The critical coupling of a well with an algebraic tail in four dimensions

(a) A particle in four dimensions has H = p² − λv, with ħ = 1, v = y²(1 + y³/2) and y = 1/(1 + r²). Enclose the coupling λ₁ above which it has a negative level.
(b) Enclose the coupling λ₁ above which it has a negative level with angular momentum ℓ = 1. The rest is as in (a).
(c) Enclose the coupling λ₁ above which it has a negative level with angular momentum ℓ = 2. The rest is as in (a).

Bounds are rounded outwards (lower ones down, upper ones up). Gaps and percentages come from the rounded numbers as printed.

(a) The lowest state f is radial. Here ∇²f = f″ + 3f′/r, with weight r³. Below, f, g, h and both sides of the rule for −∇² carry an unwritten factor y, which gives the zero-energy decay. Let G invert f ↦ −∇²f; here −∇² takes yⁿ to (4n + 4)[(n + 2)yⁿ⁺² − nyⁿ⁺¹]. Then 1/λ₁ is the top eigenvalue of the positive Birman–Schwinger operator K = Gv. The trace of K is ∫rv dr/2 = 9/32, so λ₁ ≥ 32/9 > 3.555.

For f > 0 and g = Kf, −∇²g = vf, so Barta's inequality and the Rayleigh quotient of g give inf f/g ≤ λ₁ ≤ ∫vfg/∫vg². Integrals use ∫yⁿ⁺¹/∫yⁿ = n/(n + 2) with that factor squared and the weight, in units of ∫y².

With f = 1, vf = y² + y⁵/2 and g = (1/160)h, where h = 21 + y + y² + y³.
  (3 + y)(7 − 2y + y²)(f/g − 20/3) = 20 − 20y/3 − 20y²/3 − 20y³/3 = (1 − y)(20 + 40y/3 + 20y²/3) ≥ 0
  ∫vfh = 21 + 1/2 + 3/10 + 23/10 + 1/14 + 3/56 + 1/24 = 364/15
  ∫vh² = 441 + 21 + 129/10 + 529/10 + 24/7 + 141/56 + 23/12 + 1/10 + 3/55 + 1/44 = 990233/1848
So λ₁ ≥ 20/3 > 6.666 and λ₁ ≤ 160·(364/15)/(990233/1848) < 7.246.

So 6.666 ≤ λ₁ ≤ 7.246, a gap of 8.0% of λ₁ itself. Numerically (uncertified) λ₁ ≈ 7.2424. On the same scale the lower bounds 3.555 and 6.666 miss it by 51% and 8.0%, and the upper by 0.050%.

(b) Writing ψ = rYf(r), with Y a spherical harmonic, makes f a radial function in 6 dimensions, with ∇²f = f″ + 5f′/r and weight r⁵. Below, f, g, h and both sides of the rule for −∇² carry an unwritten factor y², which gives the zero-energy decay. Let G invert f ↦ −∇²f; here −∇² takes yⁿ to (4n + 8)[(n + 3)yⁿ⁺² − nyⁿ⁺¹]. The trace of K is ∫rv dr/4 = 9/64, so λ₁ ≥ 64/9 > 7.11.

Integrals use ∫yⁿ⁺¹/∫yⁿ = (n + 1)/(n + 4) with that factor squared and the weight, in units of ∫y².

With f = 1, vf = y² + y⁵/2 and g = (1/960)h, where h = 41 + 2y + 3y² + 4y³.
  (41 + 2y + 3y² + 4y³)(f/g − 96/5) = 864/5 − 192y/5 − 288y²/5 − 384y³/5 = (1 − y)(864/5 + 672y/5 + 384y²/5) ≥ 0
  ∫vfh = 41 + 1 + 6/7 + 35/8 + 5/42 + 1/8 + 4/33 = 3665/77
  ∫vh² = 1681 + 82 + 500/7 + 11805/56 + 535/42 + 149/12 + 124/11 + 25/44 + 60/143 + 20/91 = 50038801/24024
So λ₁ ≥ 96/5 = 19.2 and λ₁ ≤ 960·(3665/77)/(50038801/24024) < 21.94.

So 19.20 ≤ λ₁ ≤ 21.94, a gap of 13% of λ₁ itself. Numerically (uncertified) λ₁ ≈ 21.904. On the same scale the lower bounds 7.11 and 19.20 miss it by 68% and 12%, and the upper by 0.16%.

(c) Writing ψ = r²Yf(r), with Y a spherical harmonic, makes f a radial function in 8 dimensions, with ∇²f = f″ + 7f′/r and weight r⁷. Below, f, g, h and both sides of the rule for −∇² carry an unwritten factor y³, which gives the zero-energy decay. Let G invert f ↦ −∇²f; here −∇² takes yⁿ to (4n + 12)[(n + 4)yⁿ⁺² − nyⁿ⁺¹]. The trace of K is ∫rv dr/6 = 3/32, so λ₁ ≥ 32/3 > 10.66.

Integrals use ∫yⁿ⁺¹/∫yⁿ = (n + 2)/(n + 6) with that factor squared and the weight, in units of ∫y².

With f = 1, vf = y² + y⁵/2 and g = (1/3360)h, where h = 71 + 3y + 6y² + 10y³.
  (71 + 3y + 6y² + 10y³)(f/g − 37) = 733 − 111y − 222y² − 370y³ = (1 − y)(703 + 592y + 370y²) + 30 ≥ 0
  ∫vfh = 71 + 3/2 + 5/3 + 91/12 + 7/44 + 7/33 + 35/143 = 35335/429
  ∫vh² = 5041 + 213 + 1435/6 + 2651/4 + 721/22 + 2569/66 + 5796/143 + 240/143 + 20/13 + 25/26 = 3587769/572
So λ₁ ≥ 37 and λ₁ ≤ 3360·(35335/429)/(3587769/572) < 44.13.

So 37.00 ≤ λ₁ ≤ 44.13, a gap of 16% of λ₁ itself. Numerically (uncertified) λ₁ ≈ 44.009. On the same scale the lower bounds 10.66 and 37.00 miss it by 76% and 16%, and the upper by 0.27%.